Which orbitals need the T2′ condition

Example 1: silanethione, in 6-31G

Silanethione (H₂SSi, SMILES S=[SiH2]). Its nuclei are fixed at these points, in Å:
S 0 0 1.042
Si 0 0 −0.936
H3 0 −1.184 −1.781
H4 0 1.184 −1.781
We keep 12 electrons in 20 localized RHF/6-31G orbitals, and freeze 20 core electrons. Filled in Hartree–Fock: 1 = s(S), 2 = py(S), 3 = σ(S–Si), 4 = πx(S–Si), 5 = σ(Si–H3), 6 = σ(Si–H4). Empty: 7 = σ*(S–Si), 8 = πx*(S–Si), 9 = σ*(Si–H3), 10 = σ*(Si–H4). Outer (empty, and beyond the valence shells): 11–14 = s, px, py, pz on S; 15–18 = s, px, py, pz on Si; 19 = s on H3; 20 = s on H4.

H is the Hamiltonian in these orbitals, defined by its integrals rounded to doubles, and E₀ is its lowest singlet energy, in this finite basis and not the continuum. Energies are in millihartree, measured from the Hartree–Fock energy, rounded to −687.50569 hartree. Hartree–Fock means the solution that our iterations reach, which need not be the lowest. Bounds are proved, rounding errors included, and other numbers are only computed. The bounds are rounded outwards, and the windows between them come from the printed numbers, as do percentages. A solve can stop short of its optimum, usually by under 0.1 millihartree, so two solves of the same program can differ slightly.

A lower bound L comes from a semidefinite program that writes H − L as a sum of squares, plus terms that vanish at this electron number and spin. The P, Q and G conditions supply the squares O†O in which O is a sum of terms a_p a_q (P), of terms a†_p a†_q (Q), or of terms a†_p a_q and a constant (G). The T2′ condition supplies (C + u)†(C + u) + (C + v)(C + v)†, whose three-body parts cancel. Here C is a sum of cubic terms a†_p a_q a_r, and u and v are sums of single annihilators. We use the doublet part of T2′, in which C has spin ½ and is a sum of terms E_pq a_r, where E_pq = a†_p↑ a_q↑ + a†_p↓ a_q↓. The dual program minimizes the energy over one- and two-electron density matrices that give the vanishing terms a zero mean and no allowed square a negative one. No real state need have these relaxed density matrices. A square's mean is a quadratic form in its coefficients, so each condition says that this form's matrix has no negative eigenvalue. To write it, we normal-order the terms with respect to Hartree–Fock, and count distinct products of spin-orbital operators as orthonormal.

An upper bound comes from a trial state, for which we try two or more choices of orbitals and starting point, suggested by a rough solve with T2′, and keep the most promising. Apart from the bound, we compute the state's second-order perturbation correction, from a random sample of its terms if there are too many to sum.

A selected-CI trial state of about 2 million determinants in natural orbitals gives E₀ ≤ −134.2, and second-order perturbation theory would lower its energy by 0.04. P, Q and G give E₀ ≥ −175.7, so the window between the bounds is 41.5 wide.

The whole T2′ matrix has rows for 20³ = 8000 index triples pqr. It gives E₀ ≥ −135.6, a window of 1.4. To see which orbitals it needs, we now allow only the triples with at least two indices in a set A, and let u and v range over all orbitals. Each round tries adding each group of orbitals to A, and keeps the change that gains most. Where two tries are the same up to symmetry, we may solve just one. We stop once we have 94% of the whole matrix's gain or 70% of its triples, or when only one group is left. A group's change in occupation is the sum of |occupation − Hartree–Fock occupation| over its orbitals.
group | orbitals | change in occupation in the trial state | in the relaxed density matrices of P, Q and G
s(S) | 1 | 0.019 | 0.028
py(S) | 2 | 0.026 | 0.052
σ(S–Si) | 3, 7 | 0.067 | 0.087
πx(S–Si) | 4, 8 | 0.192 | 0.237
σ(Si–H3) | 5, 9 | 0.063 | 0.089
σ(Si–H4) | 6, 10 | 0.063 | 0.089
outer s(S) | 11 | 0.008 | 0.013
outer p(S) | 12–14 | 0.022 | 0.033
outer s(Si) | 15 | 0.004 | 0.008
outer p(Si) | 16–18 | 0.011 | 0.020
outer(H3) | 19 | 0.003 | 0.003
outer(H4) | 20 | 0.003 | 0.003

Before trying a change, we find the lowest and the fifth-lowest eigenvalue of the enlarged T2′ matrix at the present relaxed density matrices, in thousandths. A negative eigenvalue is a violation, and any above −0.05 is shown as 0. We also find the excess pair energy: how much lower the relaxed density matrices put the mean of H's double excitations ij → ab, from occupied to empty orbitals, than the trial state does. It counts the excitations whose four indices would contain an allowed triple for the first time. We leave it out where it is negligible for every change, and altogether if the relaxed one-electron density matrix, with either none or all of the triples, is far from the trial state's.

We start with πx(S–Si), where the trial state changes the occupations most. That allows 2³ + 3·2²·18 = 224 triples and gives E₀ ≥ −175.4, a window of 41.2.

Round 1, with A = {4, 8}.
change | new triples | lowest eigenvalue | fifth | excess pair energy
s(S) | 262 | −2.7 | −1.6 | 4.7
py(S) | 262 | −4.5 | −1.0 | 1.8
σ(S–Si) | 608 | −7.0 | −4.9 | 8.7
σ(Si–H3) | 608 | −10.3 | −7.8 | 6.7
σ(Si–H4) | 608 | −10.3 | −7.8 | 6.7
outer s(S) | 262 | −1.2 | −0.7 | 1.2
outer p(S) | 1026 | −5.0 | −2.7 | 5.0
outer s(Si) | 262 | −1.0 | −0.5 | 0.2
outer p(Si) | 1026 | −3.7 | −2.2 | 2.3
outer(H3) | 262 | −0.9 | −0.1 | 0.4
outer(H4) | 262 | −0.9 | −0.1 | 0.4
Gains (here and below, from the unrounded bounds), largest first: σ(Si–H3) 3.4, σ(Si–H4) 3.4, σ(S–Si) 2.2, outer p(S) 2.2, outer p(Si) 0.96, s(S) 0.67, py(S) 0.29, outer s(S) 0.15, outer s(Si) 0.11, outer(H3) 0.03, outer(H4) 0.03.
We add σ(Si–H3), which allows 4³ + 3·4²·16 = 832 triples and gives E₀ ≥ −172.0, a window of 37.8.

Round 2, with A = {4, 5, 8, 9}.
change | new triples | lowest eigenvalue | fifth | excess pair energy
s(S) | 418 | −3.4 | −2.4 | 5.4
py(S) | 418 | −4.3 | −3.3 | 3.4
σ(S–Si) | 896 | −11.8 | −6.9 | 10.7
σ(Si–H4) | 896 | −14.7 | −9.6 | 7.9
outer s(S) | 418 | −1.7 | −1.2 | 1.8
outer p(S) | 1422 | −5.7 | −3.0 | 5.3
outer s(Si) | 418 | −1.5 | −1.0 | 0.4
outer p(Si) | 1422 | −4.6 | −2.6 | 2.5
outer(H3) | 418 | −1.1 | −0.5 | 0.2
outer(H4) | 418 | −0.7 | −0.4 | 0.4
Gains, largest first: σ(Si–H4) 8.7, σ(S–Si) 7.1, outer p(S) 3.5, outer p(Si) 3.0, s(S) 1.7, py(S) 1.5, outer s(Si) 0.72, outer s(S) 0.62, outer(H3) 0.55, outer(H4) 0.25.
We add σ(Si–H4), which allows 6³ + 3·6²·14 = 1728 triples and gives E₀ ≥ −163.3, a window of 29.1.

Round 3, with A = {4–6, 8–10}.
change | new triples | lowest eigenvalue | fifth | excess pair energy
s(S) | 526 | −4.0 | −2.2 | 5.6
py(S) | 526 | −4.9 | −3.0 | 4.2
σ(S–Si) | 1088 | −7.9 | −4.9 | 8.8
outer s(S) | 526 | −1.9 | −1.4 | 1.8
outer p(S) | 1674 | −6.1 | −2.9 | 5.5
outer s(Si) | 526 | −1.7 | −1.2 | 0.5
outer p(Si) | 1674 | −3.9 | −2.2 | 2.0
outer(H3) | 526 | −1.6 | −0.7 | 0.2
outer(H4) | 526 | −1.6 | −0.7 | 0.2
Gains, largest first: σ(S–Si) 9.1, outer p(S) 4.7, outer p(Si) 4.2, s(S) 2.8, py(S) 2.8, outer s(Si) 1.4, outer s(S) 1.1, outer(H3) 0.94, outer(H4) 0.94.
We add σ(S–Si), which allows 8³ + 3·8²·12 = 2816 triples and gives E₀ ≥ −154.2, a window of 20.0.

Round 4, with A = {3–10}.
change | new triples | lowest eigenvalue | fifth | excess pair energy
s(S) | 586 | −4.4 | −2.4 | 5.0
py(S) | 586 | −3.9 | −2.6 | 3.1
outer s(S) | 586 | −3.0 | −1.4 | 1.9
outer p(S) | 1782 | −6.8 | −3.1 | 4.7
outer s(Si) | 586 | −1.7 | −0.8 | 0.2
outer p(Si) | 1782 | −2.6 | −1.8 | 1.0
outer(H3) | 586 | −1.6 | −0.6 | 0.2
outer(H4) | 586 | −1.6 | −0.6 | 0.2
Gains, largest first: outer p(S) 7.5, s(S) 5.5, py(S) 5.0, outer p(Si) 3.7, outer s(S) 2.4, outer s(Si) 1.8, outer(H3) 1.0, outer(H4) 1.0.
We add outer p(S), which allows 11³ + 3·11²·9 = 4598 triples and gives E₀ ≥ −146.7, a window of 12.5.

Round 5, with A = {3–10, 12–14}.
change | new triples | lowest eigenvalue | fifth | excess pair energy
s(S) | 586 | −3.1 | −1.5 | 2.0
py(S) | 586 | −2.2 | −1.5 | 1.5
outer s(S) | 586 | −2.1 | −1.1 | 1.5
outer s(Si) | 586 | −1.5 | −0.7 | 0.2
outer p(Si) | 1674 | −2.3 | −1.5 | 1.0
outer(H3) | 586 | −1.4 | −0.5 | 0.2
outer(H4) | 586 | −1.4 | −0.5 | 0.2
Gains, largest first: s(S) 4.1, py(S) 3.7, outer p(Si) 3.7, outer s(S) 2.6, outer s(Si) 1.8, outer(H3) 1.0, outer(H4) 1.0.
We add s(S), which allows 12³ + 3·12²·8 = 5184 triples and gives E₀ ≥ −142.6, a window of 8.4.

Round 6, with A = {1, 3–10, 12–14}.
change | new triples | lowest eigenvalue | fifth | excess pair energy
py(S) | 562 | −1.8 | −1.2 | 1.0
outer s(S) | 562 | −1.0 | −0.6 | 0.4
outer s(Si) | 562 | −1.4 | −0.5 | 0.1
outer p(Si) | 1566 | −1.9 | −1.0 | 0.4
outer(H3) | 562 | −1.3 | −0.4 | 0.2
outer(H4) | 562 | −1.3 | −0.4 | 0.2
Gains, largest first: py(S) 4.3, outer p(Si) 2.8, outer s(Si) 1.5, outer s(S) 1.3, outer(H3) 0.97, outer(H4) 0.97.
We add py(S), which allows 13³ + 3·13²·7 = 5746 triples and gives E₀ ≥ −138.3, a window of 4.1.

So 72% of the triples gain 37.4 of the possible 40.1, or 93%.

Example 2: silanethione with its Si–H4 bond stretched to 1.65 Å, in 6-31G

The definitions and methods carry over from above, with every symbol now referring to this example.

Silanethione (H₂SSi, SMILES S=[SiH2]), with its Si–H4 bond stretched from 1.45 to 1.65 Å. Its nuclei are fixed at these points, in Å:
S 0.009 1.046 0
Si −0.017 −0.933 0
H3 −1.212 −1.762 0
H4 1.313 −1.908 0
We keep 12 electrons in 20 localized RHF/6-31G orbitals, and freeze 20 core electrons. Filled in Hartree–Fock: 1 = s(S), 2 = p(S), 3 = σ(S–Si), 4 = πz(S–Si), 5 = σ(Si–H3), 6 = σ(Si–H4). Empty: 7 = σ*(S–Si), 8 = πz*(S–Si), 9 = σ*(Si–H3), 10 = σ*(Si–H4). Outer (empty, and beyond the valence shells): 11–14 = s, px, py, pz on S; 15–18 = s, px, py, pz on Si; 19 = s on H3; 20 = s on H4.

Energies are in millihartree, measured from the Hartree–Fock energy, rounded to −687.49860 hartree.

A selected-CI trial state of about 1.8 million determinants in localized orbitals gives E₀ ≤ −138.4, and second-order perturbation theory would lower its energy by 0.09. P, Q and G give E₀ ≥ −181.2, so the window between the bounds is 42.8 wide.

The whole T2′ matrix has rows for 20³ = 8000 index triples pqr. It gives E₀ ≥ −139.9, a window of 1.5. To see which orbitals it needs, we now allow only the triples with at least two indices in a set A, and let u and v range over all orbitals.
group | orbitals | change in occupation in the trial state | in the relaxed density matrices of P, Q and G
s(S) | 1 | 0.020 | 0.029
p(S) | 2 | 0.027 | 0.057
σ(S–Si) | 3, 7 | 0.069 | 0.090
πz(S–Si) | 4, 8 | 0.191 | 0.239
σ(Si–H3) | 5, 9 | 0.064 | 0.093
σ(Si–H4) | 6, 10 | 0.091 | 0.119
outer s(S) | 11 | 0.008 | 0.013
outer p(S) | 12–14 | 0.022 | 0.033
outer s(Si) | 15 | 0.004 | 0.008
outer p(Si) | 16–18 | 0.011 | 0.020
outer(H3) | 19 | 0.003 | 0.003
outer(H4) | 20 | 0.002 | 0.003

Round 1, with A empty.
change | new triples | lowest eigenvalue | fifth | excess pair energy
s(S) | 58 | 0 | 0 | 3.6
p(S) | 58 | 0 | 0 | 1.5
σ(S–Si) | 224 | −1.6 | −0.3 | 9.6
πz(S–Si) | 224 | −9.1 | −4.8 | 11.0
σ(Si–H3) | 224 | −4.6 | −3.5 | 7.5
σ(Si–H4) | 224 | −5.6 | −4.2 | 6.9
outer s(S) | 58 | 0 | 0 | 0.7
outer p(S) | 486 | 0 | 0 | 2.8
outer s(Si) | 58 | 0 | 0 | 0.2
outer p(Si) | 486 | 0 | 0 | 1.0
outer(H3) | 58 | 0 | 0 | 0.3
outer(H4) | 58 | 0 | 0 | 0.3
Gains (here and below, from the unrounded bounds), largest first: σ(Si–H4) 0.69, σ(Si–H3) 0.64, πz(S–Si) 0.48, σ(S–Si) 0.04, s(S) 0.00, p(S) 0.00, outer s(S) 0.00, outer p(S) 0.00, outer s(Si) 0.00, outer p(Si) 0.00, outer(H3) 0.00, outer(H4) 0.00.
We add σ(Si–H4), which allows 2³ + 3·2²·18 = 224 triples and gives E₀ ≥ −180.5, a window of 42.1.

Round 2, with A = {6, 10}.
change | new triples | lowest eigenvalue | fifth | excess pair energy
s(S) | 262 | −3.9 | −1.0 | 4.6
p(S) | 262 | −7.6 | −4.6 | 4.1
σ(S–Si) | 608 | −11.6 | −6.9 | 12.0
πz(S–Si) | 608 | −14.3 | −10.8 | 10.6
σ(Si–H3) | 608 | −14.6 | −10.6 | 10.5
outer s(S) | 262 | −1.7 | −0.5 | 1.3
outer p(S) | 1026 | −2.4 | −1.2 | 3.2
outer s(Si) | 262 | −1.3 | −0.7 | 0.7
outer p(Si) | 1026 | −2.6 | −1.8 | 2.0
outer(H3) | 262 | −0.5 | −0.2 | 0.4
outer(H4) | 262 | −0.6 | −0.3 | 0.2
Gains, largest first: σ(Si–H3) 4.7, πz(S–Si) 3.3, σ(S–Si) 3.1, p(S) 1.0, outer p(Si) 0.74, outer p(S) 0.30, s(S) 0.24, outer s(Si) 0.24, outer s(S) 0.13, outer(H4) 0.13, outer(H3) 0.07.
We add σ(Si–H3), which allows 4³ + 3·4²·16 = 832 triples and gives E₀ ≥ −175.8, a window of 37.4.

Round 3, with A = {5, 6, 9, 10}.
change | new triples | lowest eigenvalue | fifth | excess pair energy
s(S) | 418 | −3.7 | −2.1 | 5.0
p(S) | 418 | −7.5 | −5.4 | 5.8
σ(S–Si) | 896 | −8.8 | −6.9 | 10.5
πz(S–Si) | 896 | −14.2 | −9.2 | 8.8
outer s(S) | 418 | −2.2 | −1.0 | 1.2
outer p(S) | 1422 | −3.9 | −1.9 | 3.4
outer s(Si) | 418 | −2.0 | −1.2 | 0.9
outer p(Si) | 1422 | −3.4 | −2.3 | 2.2
outer(H3) | 418 | −1.5 | −0.6 | 0.2
outer(H4) | 418 | −1.2 | −0.5 | 0.2
Gains, largest first: πz(S–Si) 7.9, σ(S–Si) 6.5, p(S) 2.9, outer p(Si) 2.8, outer p(S) 1.3, s(S) 1.1, outer s(Si) 1.1, outer(H3) 0.71, outer(H4) 0.55, outer s(S) 0.52.
We add πz(S–Si), which allows 6³ + 3·6²·14 = 1728 triples and gives E₀ ≥ −167.9, a window of 29.5.

Round 4, with A = {4–6, 8–10}.
change | new triples | lowest eigenvalue | fifth | excess pair energy
s(S) | 526 | −4.0 | −2.2 | 5.7
p(S) | 526 | −5.7 | −3.3 | 4.3
σ(S–Si) | 1088 | −8.2 | −4.9 | 9.0
outer s(S) | 526 | −1.9 | −1.4 | 1.8
outer p(S) | 1674 | −6.2 | −3.0 | 5.5
outer s(Si) | 526 | −1.8 | −1.2 | 0.5
outer p(Si) | 1674 | −4.1 | −2.3 | 2.0
outer(H3) | 526 | −1.6 | −0.7 | 0.2
outer(H4) | 526 | −1.3 | −0.6 | 0.2
Gains, largest first: σ(S–Si) 9.3, outer p(S) 4.8, outer p(Si) 4.2, p(S) 3.0, s(S) 2.9, outer s(Si) 1.5, outer s(S) 1.2, outer(H3) 0.95, outer(H4) 0.75.
We add σ(S–Si), which allows 8³ + 3·8²·12 = 2816 triples and gives E₀ ≥ −158.6, a window of 20.2.

Round 5, with A = {3–10}.
change | new triples | lowest eigenvalue | fifth | excess pair energy
s(S) | 586 | −4.4 | −2.4 | 5.0
p(S) | 586 | −4.0 | −2.7 | 3.1
outer s(S) | 586 | −3.1 | −1.4 | 2.0
outer p(S) | 1782 | −6.9 | −3.1 | 4.7
outer s(Si) | 586 | −1.7 | −0.8 | 0.2
outer p(Si) | 1782 | −2.7 | −1.8 | 1.0
outer(H3) | 586 | −1.5 | −0.6 | 0.2
outer(H4) | 586 | −1.3 | −0.4 | 0.2
Gains, largest first: outer p(S) 7.6, s(S) 5.6, p(S) 5.0, outer p(Si) 3.7, outer s(S) 2.4, outer s(Si) 1.8, outer(H3) 1.0, outer(H4) 0.85.
We add outer p(S), which allows 11³ + 3·11²·9 = 4598 triples and gives E₀ ≥ −151.0, a window of 12.6.

Round 6, with A = {3–10, 12–14}.
change | new triples | lowest eigenvalue | fifth | excess pair energy
s(S) | 586 | −3.2 | −1.5 | 2.0
p(S) | 586 | −2.3 | −1.6 | 1.5
outer s(S) | 586 | −2.1 | −1.1 | 1.5
outer s(Si) | 586 | −1.6 | −0.7 | 0.2
outer p(Si) | 1674 | −2.4 | −1.5 | 1.0
outer(H3) | 586 | −1.4 | −0.5 | 0.2
outer(H4) | 586 | −1.2 | −0.4 | 0.2
Gains, largest first: s(S) 4.2, p(S) 3.7, outer p(Si) 3.7, outer s(S) 2.6, outer s(Si) 1.8, outer(H3) 1.0, outer(H4) 0.85.
We add s(S), which allows 12³ + 3·12²·8 = 5184 triples and gives E₀ ≥ −146.8, a window of 8.4.

Round 7, with A = {1, 3–10, 12–14}.
change | new triples | lowest eigenvalue | fifth | excess pair energy
p(S) | 562 | −1.9 | −1.4 | 1.0
outer s(S) | 562 | −1.0 | −0.6 | 0.4
outer s(Si) | 562 | −1.4 | −0.6 | 0.1
outer p(Si) | 1566 | −2.0 | −1.1 | 0.4
outer(H3) | 562 | −1.3 | −0.5 | 0.2
outer(H4) | 562 | −1.1 | −0.4 | 0.2
Gains, largest first: p(S) 4.3, outer p(Si) 2.8, outer s(Si) 1.5, outer s(S) 1.3, outer(H3) 0.97, outer(H4) 0.81.
We add p(S), which allows 13³ + 3·13²·7 = 5746 triples and gives E₀ ≥ −142.5, a window of 4.1.

So 72% of the triples gain 38.7 of the possible 41.3, or 94%.

Example 3: silanethione with its S–Si bond stretched to 3.85 Å, in 6-31G*

The definitions and methods carry over from above, with every symbol now referring to this example.

Silanethione (H₂SSi, SMILES S=[SiH2]), with its S–Si bond stretched from 1.98 to 3.85 Å. Its nuclei are fixed at these points, in Å:
S 0 0 1.978
Si 0 0 −1.872
H3 0 −1.184 −2.717
H4 0 1.184 −2.717
We keep 12 electrons in 30 localized RHF/6-31G* orbitals, and freeze 20 core electrons. Filled in Hartree–Fock: 1 = s(S), 2 = px(S), 3 = py(S), 4 = sp(Si), 5 = σ(Si–H3), 6 = σ(Si–H4). Empty: 7 = pz(S), 8 = px(Si), 9 = σ*(Si–H3), 10 = σ*(Si–H4). Outer (empty, and beyond the valence shells): 11–19 = s, px, py, pz, dxy, dyz, dz², dxz, dx²−y² on S; 20–28 = s, px, py, pz, dxy, dyz, dz², dxz, dx²−y² on Si; 29 = s on H3; 30 = s on H4.

Energies are in millihartree, measured from the Hartree–Fock energy, rounded to −687.39370 hartree.

A selected-CI trial state of about 500,000 determinants in localized orbitals gives E₀ ≤ −240.9, and second-order perturbation theory would lower its energy by 2.5. P, Q and G give E₀ ≥ −332.2, so the window between the bounds is 91.3 wide.

The whole T2′ matrix has rows for 30³ = 27000 index triples pqr. It gives E₀ ≥ −253.7, a window of 12.8. To see which orbitals it needs, we now allow only the triples with at least one index in a set A, and let u and v range over all orbitals.
group | orbitals | change in occupation in the trial state | in the relaxed density matrices of P, Q and G
s(S) | 1 | 0.035 | 0.050
px(S) | 2 | 0.034 | 0.601
py(S) | 3 | 1.007 | 0.587
sp(Si) | 4 | 0.765 | 0.657
Si–H bonds | 5, 6, 9, 10 | 0.265 | 0.330
pz(S) | 7 | 0.890 | 1.082
px(Si) | 8 | 0.990 | 0.792
outer s(S) | 11 | 0.006 | 0.010
outer p(S) | 12–14 | 0.025 | 0.036
outer d(S) | 15–19 | 0.049 | 0.080
outer s(Si) | 20 | 0.004 | 0.007
outer p(Si) | 21–23 | 0.015 | 0.020
outer d(Si) | 24–28 | 0.024 | 0.033
outer(H) | 29, 30 | 0.005 | 0.007

Round 1, with A empty.
change | new triples | lowest eigenvalue | fifth
s(S) | 2611 | −13.4 | −8.3
px(S) | 2611 | −14.9 | −4.5
py(S) | 2611 | −9.0 | −5.4
sp(Si) | 2611 | −40.5 | −15.3
Si–H bonds | 9424 | −28.6 | −19.5
pz(S) | 2611 | −28.1 | −6.1
px(Si) | 2611 | −33.3 | −15.1
outer s(S) | 2611 | −2.1 | −1.2
outer p(S) | 7317 | −4.6 | −2.1
outer d(S) | 11375 | −23.1 | −8.2
outer s(Si) | 2611 | −0.4 | −0.3
outer p(Si) | 7317 | −1.4 | −1.1
outer d(Si) | 11375 | −3.1 | −2.7
outer(H) | 5048 | −1.7 | −1.3
Gains (here and below, from the unrounded bounds), largest first: outer d(S) 19.6, Si–H bonds 18.4, outer d(Si) 5.8, s(S) 4.9, px(Si) 4.3, sp(Si) 3.7, py(S) 3.1, outer p(S) 3.1, px(S) 3.0, pz(S) 2.8, outer(H) 1.4, outer p(Si) 0.73, outer s(S) 0.34, outer s(Si) 0.00.
We add outer d(S), which allows 30³ − 25³ = 11375 triples and gives E₀ ≥ −312.6, a window of 71.7.

Round 2, with A = {15–19}.
change | new triples | lowest eigenvalue | fifth
s(S) | 1801 | −23.6 | −8.0
px(S) | 1801 | −12.6 | −4.6
py(S) | 1801 | −12.6 | −6.6
sp(Si) | 1801 | −32.6 | −14.8
Si–H bonds | 6364 | −28.4 | −19.7
pz(S) | 1801 | −24.0 | −8.4
px(Si) | 1801 | −35.1 | −15.6
outer s(S) | 1801 | −6.0 | −1.1
outer p(S) | 4977 | −8.5 | −1.8
outer s(Si) | 1801 | −1.0 | −0.3
outer p(Si) | 4977 | −2.2 | −1.2
outer d(Si) | 7625 | −3.1 | −2.7
outer(H) | 3458 | −1.7 | −1.3
Gains, largest first: s(S) 20.9, Si–H bonds 19.1, px(S) 11.0, py(S) 11.0, pz(S) 10.9, outer p(S) 7.0, outer d(Si) 6.1, sp(Si) 4.9, px(Si) 4.4, outer s(S) 3.7, outer p(Si) 1.3, outer s(Si) 0.14, outer(H) 0.02.
We add s(S), which allows 30³ − 24³ = 13176 triples and gives E₀ ≥ −291.6, a window of 50.7.

Round 3, with A = {1, 15–19}.
change | new triples | lowest eigenvalue | fifth
px(S) | 1657 | −12.6 | −3.6
py(S) | 1657 | −18.3 | −8.3
sp(Si) | 1657 | −27.0 | −14.8
Si–H bonds | 5824 | −28.4 | −19.7
pz(S) | 1657 | −33.4 | −10.6
px(Si) | 1657 | −45.7 | −15.9
outer s(S) | 1657 | −3.9 | −1.1
outer p(S) | 4563 | −4.3 | −2.0
outer s(Si) | 1657 | −0.5 | −0.3
outer p(Si) | 4563 | −1.7 | −1.1
outer d(Si) | 6965 | −3.1 | −2.7
outer(H) | 3176 | −1.7 | −1.3
Gains, largest first: Si–H bonds 19.3, outer d(Si) 6.3, outer p(S) 5.3, sp(Si) 5.0, px(Si) 4.4, outer s(S) 4.0, pz(S) 3.5, py(S) 3.3, px(S) 3.2, outer p(Si) 1.5, outer s(Si) 0.21, outer(H) 0.08.
We add Si–H bonds, which allows 30³ − 20³ = 19000 triples and gives E₀ ≥ −272.3, a window of 31.4.

So 70% of the triples gain 59.9 of the possible 78.5, or 76%.

Example 4: [HC≡C···H···SH]⁻ with H1 1.09 Å from C2 and 2.03 Å from S (singlet), in 6-31G

The definitions and methods carry over from above, with every symbol now referring to this example.

The reacting complex [HC≡C···H···SH]⁻, with H1 1.09 Å from C2 and 2.03 Å from S, in a straight line. Its nuclei are fixed at these points, in Å:
H1 0.036 −0.355 0
C2 0.017 −1.445 0
C3 −0.004 −2.639 0
H4 −0.022 −3.688 0
S 0.072 1.675 0
H6 −1.252 1.753 0
We keep 18 electrons in 30 localized RHF/6-31G orbitals, and freeze 14 core electrons. Filled in Hartree–Fock: 1 = σ(H1–C2), 2 = σ(C2–C3), 3 = π(C2–C3), 4 = πz(C2–C3), 5 = σ(C3–H4), 6 = s(S), 7 = p(S), 8 = pz(S), 9 = σ(S–H6). Empty: 10 = σ*(H1–C2), 11 = σ*(C2–C3), 12 = π*(C2–C3), 13 = πz*(C2–C3), 14 = σ*(C3–H4), 15 = σ*(S–H6). Outer (empty, and beyond the valence shells): 16 = s on H1; 17–20 = s, px, py, pz on C2; 21–24 = s, px, py, pz on C3; 25 = s on H4; 26–29 = s, px, py, pz on S; 30 = s on H6.

Energies are in millihartree, measured from the Hartree–Fock energy, rounded to −474.87212 hartree.

A selected-CI trial state of about 500,000 determinants in localized orbitals gives E₀ ≤ −265.8, and second-order perturbation theory would lower its energy by 2.1. P, Q and G give E₀ ≥ −338.2, so the window between the bounds is 72.4 wide.

The whole T2′ matrix has rows for 30³ = 27000 index triples pqr. It gives E₀ ≥ −270.3, a window of 4.5. To see which orbitals it needs, we now allow only the triples with at least two indices in a set A, and let u and v range over all orbitals.
group | orbitals | change in occupation in the trial state | in the relaxed density matrices of P, Q and G
σ(H1–C2) | 1, 10 | 0.051 | 0.081
σ(C2–C3) | 2, 11 | 0.039 | 0.052
π(C2–C3) | 3, 4, 12, 13 | 0.290 | 0.368
σ(C3–H4) | 5, 14 | 0.049 | 0.070
filled(S) | 6–8 | 0.054 | 0.126
σ(S–H6) | 9, 15 | 0.061 | 0.072
outer(H1) | 16 | 0.004 | 0.008
outer(C2) | 17–20 | 0.015 | 0.027
outer(C3) | 21–24 | 0.017 | 0.028
outer(H4) | 25 | 0.003 | 0.006
outer(S) | 26–29 | 0.041 | 0.063
outer(H6) | 30 | 0.003 | 0.004

We also find the excess pair energy: how much lower the relaxed density matrices put the mean of H's double excitations ij → ab, from occupied to empty orbitals, than the trial state does. It counts the excitations whose four indices would contain an allowed triple for the first time. We leave it out where it is negligible for every change, and altogether if the relaxed one-electron density matrix, with either none or all of the triples, is far from the trial state's.

Round 1, with A empty.
change | new triples | lowest eigenvalue | fifth | excess pair energy
σ(H1–C2) | 344 | −3.9 | −2.6 | 12.7
σ(C2–C3) | 344 | −2.2 | −0.1 | 10.9
π(C2–C3) | 1312 | −10.7 | −9.0 | 30.3
σ(C3–H4) | 344 | −5.5 | −2.3 | 9.0
filled(S) | 756 | −3.1 | −1.7 | 13.1
σ(S–H6) | 344 | −4.1 | −2.2 | 5.4
outer(H1) | 88 | 0 | 0 | 1.0
outer(C2) | 1312 | −0.1 | 0 | 3.8
outer(C3) | 1312 | −0.1 | 0 | 4.0
outer(H4) | 88 | 0 | 0 | 0.7
outer(S) | 1312 | −2.9 | −1.3 | 7.1
outer(H6) | 88 | 0 | 0 | 0.4
Gains (here and below, from the unrounded bounds), largest first: π(C2–C3) 4.4, filled(S) 1.6, σ(C3–H4) 1.1, σ(S–H6) 0.82, outer(S) 0.67, σ(H1–C2) 0.53, σ(C2–C3) 0.13, outer(H1) 0.00, outer(C2) 0.00, outer(C3) 0.00, outer(H4) 0.00, outer(H6) 0.00.
We add π(C2–C3), which allows 4³ + 3·4²·26 = 1312 triples and gives E₀ ≥ −333.8, a window of 68.0.

Round 2, with A = {3, 4, 12, 13}.
change | new triples | lowest eigenvalue | fifth | excess pair energy
σ(H1–C2) | 1496 | −8.8 | −6.2 | 11.4
σ(C2–C3) | 1496 | −7.9 | −4.7 | 10.1
σ(C3–H4) | 1496 | −8.1 | −5.8 | 7.9
filled(S) | 2412 | −10.3 | −5.2 | 14.1
σ(S–H6) | 1496 | −5.9 | −3.4 | 5.6
outer(H1) | 688 | −1.4 | −0.8 | 1.2
outer(C2) | 3424 | −6.2 | −3.2 | 6.9
outer(C3) | 3424 | −6.1 | −3.3 | 6.9
outer(H4) | 688 | −1.1 | −0.5 | 0.9
outer(S) | 3424 | −4.8 | −2.5 | 7.6
outer(H6) | 688 | −0.4 | −0.2 | 0.4
Gains, largest first: σ(C3–H4) 8.1, σ(H1–C2) 7.7, σ(C2–C3) 7.2, outer(C3) 6.5, outer(C2) 6.1, filled(S) 3.9, outer(S) 1.5, σ(S–H6) 1.2, outer(H4) 0.36, outer(H1) 0.35, outer(H6) 0.02.
We add σ(C3–H4), which allows 6³ + 3·6²·24 = 2808 triples and gives E₀ ≥ −325.7, a window of 59.9.

Round 3, with A = {3–5, 12–14}.
change | new triples | lowest eigenvalue | fifth | excess pair energy
σ(H1–C2) | 1928 | −8.7 | −6.1 | 11.5
σ(C2–C3) | 1928 | −7.8 | −4.0 | 10.1
filled(S) | 3024 | −9.6 | −6.1 | 14.1
σ(S–H6) | 1928 | −6.8 | −4.0 | 5.6
outer(H1) | 916 | −1.4 | −0.9 | 1.2
outer(C2) | 4192 | −6.1 | −3.2 | 6.7
outer(C3) | 4192 | −4.9 | −2.6 | 4.2
outer(H4) | 916 | −1.7 | −0.5 | 0.1
outer(S) | 4192 | −5.1 | −3.8 | 7.6
outer(H6) | 916 | −0.6 | −0.3 | 0.4
Gains, largest first: σ(C2–C3) 12.3, σ(H1–C2) 10.3, outer(C2) 7.8, outer(C3) 7.4, filled(S) 4.9, outer(S) 1.9, outer(H4) 1.5, σ(S–H6) 1.4, outer(H1) 0.66, outer(H6) 0.06.
We add σ(C2–C3), which allows 8³ + 3·8²·22 = 4736 triples and gives E₀ ≥ −313.4, a window of 47.6.

Round 4, with A = {2–5, 11–14}.
change | new triples | lowest eigenvalue | fifth | excess pair energy
σ(H1–C2) | 2264 | −8.8 | −6.0 | 10.6
filled(S) | 3492 | −11.1 | −8.5 | 14.4
σ(S–H6) | 2264 | −7.7 | −4.5 | 5.6
outer(H1) | 1096 | −1.4 | −1.0 | 1.3
outer(C2) | 4768 | −4.5 | −2.6 | 3.4
outer(C3) | 4768 | −3.0 | −1.9 | 1.3
outer(H4) | 1096 | −1.4 | −0.4 | 0.0
outer(S) | 4768 | −6.7 | −4.2 | 7.6
outer(H6) | 1096 | −0.9 | −0.4 | 0.4
Gains, largest first: σ(H1–C2) 13.3, outer(C2) 7.7, outer(C3) 6.5, filled(S) 6.1, outer(S) 2.4, σ(S–H6) 1.7, outer(H4) 1.4, outer(H1) 1.2, outer(H6) 0.11.
We add σ(H1–C2), which allows 10³ + 3·10²·20 = 7000 triples and gives E₀ ≥ −300.1, a window of 34.3.

Round 5, with A = {1–5, 10–14}.
change | new triples | lowest eigenvalue | fifth | excess pair energy
filled(S) | 3816 | −10.4 | −6.7 | 13.3
σ(S–H6) | 2504 | −9.4 | −5.2 | 6.0
outer(H1) | 1228 | −1.8 | −0.8 | 0.8
outer(C2) | 5152 | −2.5 | −1.6 | 1.0
outer(C3) | 5152 | −2.5 | −1.6 | 0.3
outer(H4) | 1228 | −1.3 | −0.4 | 0.0
outer(S) | 5152 | −6.6 | −4.5 | 8.9
outer(H6) | 1228 | −1.4 | −0.6 | 0.5
Gains, largest first: filled(S) 9.1, outer(C2) 5.8, outer(C3) 5.2, outer(S) 4.2, σ(S–H6) 2.5, outer(H1) 1.6, outer(H4) 1.3, outer(H6) 0.17.
We add filled(S), which allows 13³ + 3·13²·17 = 10816 triples and gives E₀ ≥ −291.0, a window of 25.2.

Round 6, with A = {1–8, 10–14}.
change | new triples | lowest eigenvalue | fifth | excess pair energy
σ(S–H6) | 2684 | −7.9 | −5.2 | 6.1
outer(H1) | 1336 | −1.0 | −0.4 | 0.4
outer(C2) | 5368 | −2.1 | −1.1 | 0.3
outer(C3) | 5368 | −2.3 | −1.3 | 0.1
outer(H4) | 1336 | −1.3 | −0.4 | 0.0
outer(S) | 5368 | −6.6 | −3.3 | 4.1
outer(H6) | 1336 | −1.1 | −0.6 | 0.6
Gains, largest first: σ(S–H6) 9.9, outer(S) 6.8, outer(C2) 4.8, outer(C3) 4.6, outer(H1) 1.3, outer(H4) 1.2, outer(H6) 0.52.
We add σ(S–H6), which allows 15³ + 3·15²·15 = 13500 triples and gives E₀ ≥ −281.1, a window of 15.3.

Round 7, with A = {1–15}.
change | new triples | lowest eigenvalue | fifth
outer(H1) | 1348 | −0.9 | −0.3
outer(C2) | 5272 | −1.9 | −0.9
outer(C3) | 5272 | −2.0 | −1.2
outer(H4) | 1348 | −1.2 | −0.3
outer(S) | 5272 | −3.0 | −1.4
outer(H6) | 1348 | −1.0 | −0.4
Gains, largest first: outer(C2) 4.3, outer(C3) 4.2, outer(S) 3.7, outer(H1) 1.2, outer(H4) 1.1, outer(H6) 0.77.
We add outer(C2), which allows 19³ + 3·19²·11 = 18772 triples and gives E₀ ≥ −276.8, a window of 11.0.

Round 8, with A = {1–15, 17–20}.
change | new triples | lowest eigenvalue | fifth
outer(H1) | 1228 | −0.6 | −0.2
outer(C3) | 4504 | −1.2 | −0.5
outer(H4) | 1228 | −1.0 | −0.2
outer(S) | 4504 | −2.9 | −1.3
outer(H6) | 1228 | −1.0 | −0.4
Gains, largest first: outer(S) 3.3, outer(C3) 2.4, outer(H1) 0.94, outer(H4) 0.90, outer(H6) 0.77.
We add outer(S), which allows 23³ + 3·23²·7 = 23276 triples and gives E₀ ≥ −273.6, a window of 7.8.

So 86% of the triples gain 64.6 of the possible 67.9, or 95%.